Ising model on the oblique lattice: how to share the energy among clusters

The infinite oblique lattice consists of the integer points (x, y), with metric R² = 3x² + 2xy + 4y². Each site has a spin σ = ±1, and H = Σ J σᵢσⱼ, counting each pair once, with couplings labelled by symmetry class.

class | R² | example | pairs per site
1 | 3 | (0,0) to (1,0) | 1
2 | 4 | (0,0) to (0,1) | 1
3 | 5 | (1,0) to (0,1) | 1
5 | 12 | (2,0) to (0,1), no site at its midpoint | 1

Bound the ground-state energy per site, E₀, for (J₁, J₂, J₃, J₅) = (3, 2, −3, −3) and (6, −3, 5, 4).

With spatial averages C = ⟨σᵢσⱼ⟩, the energy per site is E = J₁C₁ + J₂C₂ + J₃C₃ + J₅C₅. If a cluster's energy ε averages to E over its symmetry images, then E₀ ≥ min ε. Equal shares divide each coefficient by the number of such terms in the cluster. Optimized shares, from a linear program, move weight between terms that are congruent under the lattice's symmetries. Consistent marginals also allow differences of congruent products that are not in H, which average to zero too. Every bound is checked exactly on all states. The clusters need not be nested, and a site's letter also stands for its value.

sites | cluster | terms in C₁, C₂, C₃, C₅ | states up to symmetry
4 | a (0,0), b (1,0), c (−1,1), d (0,1) | 2, 1, 2, 1 | 10
5 | a (2,−1), b (0,0), c (1,0), d (2,0), e (0,1) | 2, 2, 2, 2 | 20
7 | a (2,0), b (3,0), c (0,1), d (1,1), e (2,1), f (−1,2), g (0,2) | 4, 2, 4, 4 | 72
9 | a (1,0), b (2,0), c (3,0), d (0,1), e (1,1), f (2,1), g (−1,2), k (0,2), l (1,2) | 6, 4, 6, 4 | 272
10 | a (1,−1), b (2,−1), c (0,0), d (1,0), e (2,0), f (−1,1), g (0,1), k (1,1), l (−1,2), m (0,2) | 6, 6, 7, 4 | 528

The 4-site cluster can be checked by hand. The table below lists its states up to symmetry and a flip of all spins, with their sums of the terms in C₁, C₂, C₃, C₅, and their energies.
For (3, 2, −3, −3), equal shares for (C₁, C₂, C₃, C₅) are (3/2, 2, −3/2, −3), which gives ε₁ ≥ −5.
For (6, −3, 5, 4), equal shares are (3, −3, 5/2, 4), which gives ε₂ ≥ −10.

abcd | sums of its terms | 2ε₁ | 2ε₂
++++ | 2, 1, 2, 1 | −2 | 24
+++− | 0, −1, 0, 1 | −10 | 14
++−+ | 0, 1, 0, −1 | 10 | −14
++−− | 2, −1, −2, −1 | 14 | 0
+−+− | −2, −1, 2, −1 | −10 | −4
+−−+ | −2, 1, −2, 1 | −2 | −20

For (3, 2, −3, −3), take σ = −1 only where x + y ≡ 0 mod 2 (2-site cell). Its moments (C₁, C₂, C₃, C₅) are (−1, −1, 1, −1), so E₀ ≤ −5. The table gives a lowest state of each cluster under equal shares, and its lower bounds. Gaps, in brackets, are relative to the ordering energy (a uniformly random configuration’s energy minus this one’s), 5. Consistent marginals gain nothing over optimized shares on these clusters. An entry “same” repeats the bound to its left.

sites | lowest state | equal | optimized
4 | +++− | −5 | same
5 | +++−− | −5 | same
7 | +−++−+− | −13/2 (30%) | −5
9 | ++−+−−+−+ | −11/2 (10%) | −5
10 | +−−−+−+++− | −45/7 (29%) | −5

So E₀ = −5. On 7 sites equal shares pick +−++−+−, which, averaged over the cluster's symmetries, gives ⟨bd⟩ = 0 but ⟨ac⟩ = 1, although these are congruent.

For (6, −3, 5, 4), take σ = −1 only where x ≡ 0 mod 2 (2-site cell). Its moments are (−1, 1, −1, 1), so E₀ ≤ −10. Gaps, in brackets, are relative to the ordering energy, 10. Consistent marginals gain nothing over optimized shares on these clusters.

sites | lowest state | equal | optimized
4 | +−−+ | −10 | same
5 | ++−++ | −10 | same
7 | +−−+++− | −21/2 (5.0%) | −10
9 | +−+−+−+−+ | −10 | same
10 | +−−+−+−++− | −10 | same

So E₀ = −10. On 7 sites equal shares pick +−−+++−, which gives ⟨be⟩ = −1 but ⟨ad⟩ = 0.

The linear programs for the two largest clusters took 0.08 s on 9 sites and 0.1 s on 10 sites.